The third electron miniband of a GaAs/AlGaAs superlattice with six layers in 20.2 nm

At zero in-plane momentum, an electron's envelope u(z) has H = −(d/dz) p (d/dz) + V, with p = (38.1/m) meV nm² for a relative mass m. These model layers repeat without end:

layer | material | d (nm) | V (meV) | m
1 | Al0.3Ga0.7As | 3 | 250 | 0.092
2 | GaAs | 5 | 0 | 0.067
3 | Al0.3Ga0.7As | 2 | 250 | 0.092
4 | GaAs | 5 | 0 | 0.067
5 | Al0.3Ga0.7As | 1.2 | 250 | 0.092
6 | GaAs | 4 | 0 | 0.067

Enclose miniband 3 for all Bloch vectors, in meV.

All bounds are rounded outwards (lower ones down, upper ones up). Widths, gaps and percentages come from the printed bounds.

A free (Neumann) cut lets u jump, so it can only lower the levels. A hard (Dirichlet) one forces u = 0, and can only raise them. Neither leaves any dependence on the Bloch vector. Cutting all six interfaces leaves boxes with levels V + p(jπ/d)², from j = 0 if free and j = 1 if hard. Here p ≈ 414.1, 568.7, 414.1, 568.7, 414.1, 568.7 and pπ²/d² ≈ 454.1, 224.5, 1022, 224.5, 2838, 350.8. Rounded outwards, the free levels start 0, 0, 0, 224 and the hard ones 225, 225, 351, 705.

Cutting through the middles of layers 1, 3 and 5 leaves three wells.

between layers | lowest free levels ≥ | lowest hard levels ≤
1 and 3 | 58.7, 237.0 | 98.0, 398.7
3 and 5 | 46.8, 234.3 | 118.2, 481.0
5 and 1 | 64.1, 296.5 | 146.6, 594.9

Sorted, these put miniband 3 in [64.1, 146.6] and miniband 4 above 234.3, which proves a gap between them.

Each level is certified by a count. A layer's solution with end values u and w gives ⟨H − E⟩ = a(u² + w²) − 2buw, where q = √(|E − V|/p), a = pq cot qd and b = pq/sin qd (hyperbolic if E < V). Adding these forms gives an exact Schur complement, a cyclic matrix in which neighbouring interfaces couple by −b (the last by +b if u is antiperiodic). So the levels below E number Σ ⌊qd/π⌋, over layers with E > V, plus that matrix's negative pivots (Wittrick–Williams).

By Floquet theory the bottom of miniband 3 is the third periodic level. At E = 113, with p and q unrounded in the later columns:

layer | E − V | q | qd | a | b
1 | −137 | 0.5752 | 1.725 | 253.80 | 87.62
2 | 113 | 0.4458 | 2.229 | −195.95 | 320.40
3 | −137 | 0.5752 | 1.150 | 291.24 | 167.58
4 | 113 | 0.4458 | 2.229 | −195.95 | 320.40
5 | −137 | 0.5752 | 0.690 | 398.24 | 319.16
6 | 113 | 0.4458 | 1.783 | −54.64 | 259.31

From the interface before layer 1, the diagonal is 199.16, 57.85, 95.29, 95.29, 202.29, 343.60 and the corner entry −259.31. These rounded entries have pivots 199, 19.3, −5223, 101, −817, 0.96, of the same signs as the exact ones, so the count is 0 + 2 = 2 and the bottom is above 113.

The top of miniband 3 is the third antiperiodic level. At E = 123.8:

layer | E − V | q | qd | a | b
1 | −126.2 | 0.5520 | 1.656 | 245.90 | 90.58
2 | 123.8 | 0.4666 | 2.333 | −253.27 | 366.81
3 | −126.2 | 0.5520 | 1.104 | 285.07 | 170.30
4 | 123.8 | 0.4666 | 2.333 | −253.27 | 366.81
5 | −126.2 | 0.5520 | 0.662 | 394.17 | 321.10
6 | 123.8 | 0.4666 | 1.866 | −80.79 | 277.36

From the interface before layer 1, the diagonal is 165.11, −7.37, 31.80, 31.80, 140.90, 313.38 and the corner entry 277.36. These rounded entries have pivots 165, −57.1, 2390, 19.7, −6702, −2.0, of the same signs as the exact ones, so the count is 0 + 3 = 3 and the top is below 123.8.

Bisecting on the same count gives the levels for each choice of cut:

cut at | bottom ≥ | top ≤ | excess over the last row's width | time
every interface | 0 | 351 | 3180% | –
every barrier | 64.1 | 146.6 | 671% | 0.2 s
middle of layer 1 only | 109.2 | 126.8 | 64% | 41 ms on average
middle of layer 2 only | 84 | 250 | 1451% | –
middle of layer 3 only | 108.7 | 126.1 | 63% | –
middle of layer 4 only | 94 | 247 | 1330% | –
middle of layer 5 only | 83.9 | 132.1 | 350% | –
middle of layer 6 only | 101 | 250 | 1293% | –
no cut | 113.03 | 123.73 | – | 36 ms

The free cut in layer 5 loses about 29 at the bottom. Adding γu² just after it and subtracting γu² just before it changes nothing in the uncut crystal, but makes the bound 107.84 at γ = 490, 113.03 at γ = 970 and 110.10 at γ = 1900 meV nm. These γ are chosen from the uncut crystal's edge state, as about half, once and twice its p(du/dz)/u ≈ 975 there.

With no cut, the bottom is also at most 113.04 and the top at least 123.72, so the width lies in [10.68, 10.70]. Miniband 2 ends in [83.74, 83.75], so the gap below lies in [29.28, 29.30]. Miniband 4 starts in [250.02, 250.03], so the gap above lies in [126.29, 126.31].